Weighted clusters for a Kitaev–Heisenberg-type model on the hyperoctagon lattice, K = (1, 1, 1), J = −0.3

Spins 1/2 with Pauli matrices σ = (X, Y, Z) sit on the infinite hyperoctagon lattice (the cubic three-coordinated net (10,3)-a). Its 3D cell has eight sites (A1 to A4, B1 to B4), and B1(1,1,0) is B1 shifted by (1,1,0) cells. Each cell's twelve bonds form three symmetry classes:
class 1, K₁ = 1: x-bonds A1–B1, A2–B2, A3–B3, A4–B4; y-bonds A1–B2, A2–B1(1,1,0), A3–B4, A4–B3(−1,−1,0) (making chains)
class 2, K₂ = 1: z-bonds A1–A4(0,0,−1), A2–A3 (making dimers)
class 3, K₃ = 1: z-bonds B1–B2(0,−1,0), B3–B4(0,1,0) (making dimers)
H = Σ K σᵞᵢσᵞⱼ + J Σ σᵢ·σⱼ counts each bond once, with J = −0.3. Here γ is the bond's own axis. Bound the ground-state energy per site, e.

Bounds are rounded outwards (lower ones down, upper ones up). Unless stated otherwise, gaps and percentages come from the printed numbers.

Let k₁, k₂, k₃ be the means of ⟨σᵞσᵞ⟩ over each class and c₁, c₂, c₃ those of ⟨σ·σ⟩ over each class. Then e = k₁ + 0.25 k₂ + 0.25 k₃ − 0.3 c₁ − 0.075 c₂ − 0.075 c₃. A symmetry that permutes the bonds' axes permutes X, Y and Z with them, by a rotation that includes time reversal if the permutation is odd. One bond is diagonal in Bell states, with levels −0.1, −1.3, 0.7, 0.7. Term by term, e ≥ −(3/2) × 1.3 = −1.9500.

Any state bounds e from above. These repeat a unit along the given cell vectors, perhaps with commuting or disjoint gates on top, so that interval arithmetic can evaluate them on the infinite lattice.
optimized unit | repeated by | e ≤
16 unentangled spins | (1,1,0) (1,−1,0) (0,0,1) | −0.65 + 10⁻⁶
16 spins with 24 commuting gates exp(−iθSᶻSᶻ), one a bond, in local axes | (1,1,0) (1,−1,0) (0,0,1) | −0.9021
one 16-site cluster | (1,1,0) (1,−1,0) (0,0,1) | −0.8675
one 16-site cluster joined by four 4-site gates | (1,1,0) (1,−1,0) (0,0,1) | −0.9307

For Anderson's cluster bound, spread one cell's total couplings, 8 for k₁, 2 for k₂, 2 for k₃, −2.4 for c₁, −0.6 for c₂ and −0.6 for c₃, over the matching terms in a cluster, to make an operator W. Averaged over its symmetry copies, ⟨W⟩ = 8e in the ground state, so e ≥ λ/8 for its lowest eigenvalue λ. The weights can be tuned, and other terms added with weights that cancel over equivalent places, since neither changes that average. These are four of 32 clusters tried with tuned weights, each the best trade-off of bound and simplicity in its size range, except IV, picked as a weaker contrast:
I, a class-1 bond with its four neighbours: A1, B1, A2(−1,−1,0), A4(0,0,−1), B2(0,−1,0), B2
II, A1 with its three neighbours and four further sites: A1, A4(0,0,−1), B1, B2, A2, A2(−1,−1,0), B1(0,1,0), B2(0,−1,0)
III, a class-1 bond with its four neighbours and five further sites: A1, B1, A2(−1,−1,0), A4(0,0,−1), B2(0,−1,0), B2, A2(0,−1,0), A2, B2(−1,−1,0), A1(0,−1,0), A3(−1,−1,0)
IV, B1 with two of its three neighbours and eight further sites: B1, A1, A2(−1,−1,0), A4(0,0,−1), A3(−1,−1,0), B2, B2(−1,−1,0), A2, A1(−1,−1,0), B1(−1,0,0), B1(0,1,0)

The table has certified lower bounds on e, with the number of free weights in brackets. The gap is from a row's best bound to the best trial state's energy, relative to that energy's magnitude, 0.9307.
cluster | sites | bonds by class | equal weights | tuned weights | added pair terms | added four-site terms | gap | seconds
I | 6 | 3+1+1 | −1.1280 | −1.0877 (4) | −1.0851 (18) | −1.0851 (38) | 17% | 0.3
II | 8 | 4+1+2 | −1.1323 | −1.0464 (2) | −1.0342 (9) | not run | 11% | 0.3
III | 11 | 7+2+1 | −1.0923 | −1.0140 (14) | −0.9974 (103) | not run | 7.2% | 39
IV | 11 | 6+2+2 | −1.0833 | −1.0537 (4) | −1.0266 (30) | not run | 10% | 4
On III, tuned weights close 48% of the gap from −1.0923 and added pair terms 10%.

Number the sites of II from 1 to 8. Each row's terms share its weight evenly.
for | terms | equal weight | mean in a ground state of that W | tuned weight
k₁ | 1–3, 1–4 | 4 | −0.345 | 5.9
k₁ | 3–6, 4–5 | 4 | −0.820 | 2.1
k₂ | 1–2 | 2 | −0.837 | 2
k₃ | 3–8, 4–7 | 2 | −0.405 | 2
c₁ | 1–3, 1–4 | −1.2 | 0.256 | −1.9
c₁ | 3–6, 4–5 | −1.2 | 0.852 | −0.5
c₂ | 1–2 | −0.6 | 0.804 | −0.6
c₃ | 3–8, 4–7 | −0.6 | 0.173 | −0.6
Equal weights let k₁ be −0.820 on 3–6 but −0.345 on the equivalent 1–3. Tuning gives these two terms the weights 1.1 and 3.0, and both means become −0.526 in a mixture of the tuned W's lowest states. With these rounded weights, interval Cholesky factorization proves W ≥ −8.3712, so e ≥ −1.0464.

That optimum still tells apart operators that the lattice makes equivalent. Added terms equalize the sets (a), (b) and (c) in turn, each the best of up to four tried, using three of the seven further free weights.
set | added terms | mean just before its turn | weight
(a) | Z₁Z₇, Z₁Z₈ | −0.374 | 0.6
(a) | Z₅Z₇, Z₆Z₈ | −0.544 | −0.6
(b) | X₁X₈, Y₁Y₇ | −0.275 | 0.6
(b) | X₅X₇, Y₆Y₈ | −0.389 | −0.6
(c) | X₁X₇, Y₁Y₈ | 0.190 | −0.6
(c) | X₆X₈, Y₅Y₇ | 0.339 | 0.6
The eight earlier weights are now 5.7, 2.3, 2, 2, −1.7, −0.7, −0.6, −0.6. With this rounding, W ≥ −8.2833, so e ≥ −1.0355, a gain of 0.0109. With unrounded weights, the three steps bring 24%, 17% and 59% of the gain. The table's −1.0342 comes from a separate certificate, with all nine free weights tuned to seven decimals.

The best lower bound is the table's entry for III with added pair terms, whose certificate isn't printed. So −0.9974 ≤ e ≤ −0.9307, which is 0.2807 to 0.3474 below the unentangled state's −0.65. Diagonalizing 16 sites with periods (1,1,0) (1,−1,0) (0,0,1) gives an uncertified −0.9912.
uncertified mean | optimum of cluster III | best trial state | difference × coefficient in e
k₁ | −0.5067 | −0.5311 | −0.0244
k₂ | −0.6000 | −0.3920 | 0.0520
k₃ | −0.5266 | −0.3917 | 0.0337
c₁ | 0.5102 | 0.3310 | 0.0538
c₂ | 0.3496 | 0.6950 | −0.0259
c₃ | 0.3957 | 0.6981 | −0.0227
The last column adds up to 0.0665, which differs from cluster III's gap of 0.0667 owing to rounding.

Retuning cluster III, without added terms, at other values of J gives these bounds, beside some of its uncertified means:
J | e ≥ | c₁ | c₂ | c₃
−0.9 | −1.4951 | 0.57 | 0.66 | 0.59
−0.7 | −1.3236 | 0.54 | 0.61 | 0.55
−0.5 | −1.1629 | 0.51 | 0.55 | 0.51
−0.1 | −0.8798 | 0.41 | 0.45 | 0.41
0.1 | −1.0434 | −1.48 | −1.59 | −1.49
0.5 | −1.9577 | −1.52 | −1.61 | −1.50
Used as a trial state at another J, the original ground state has energy e + (c₁ + 0.25 c₂ + 0.25 c₃)(J + 0.3), which can't be below that row's bound. Since e ≤ −0.9307, J = −0.1 gives c₁ + 0.25 c₂ + 0.25 c₃ ≥ (−0.8798 + 0.9307)/0.2 ≥ 0.254 and J = −0.9 gives c₁ + 0.25 c₂ + 0.25 c₃ ≤ (−1.4951 + 0.9307)/(−0.6) ≤ 0.941.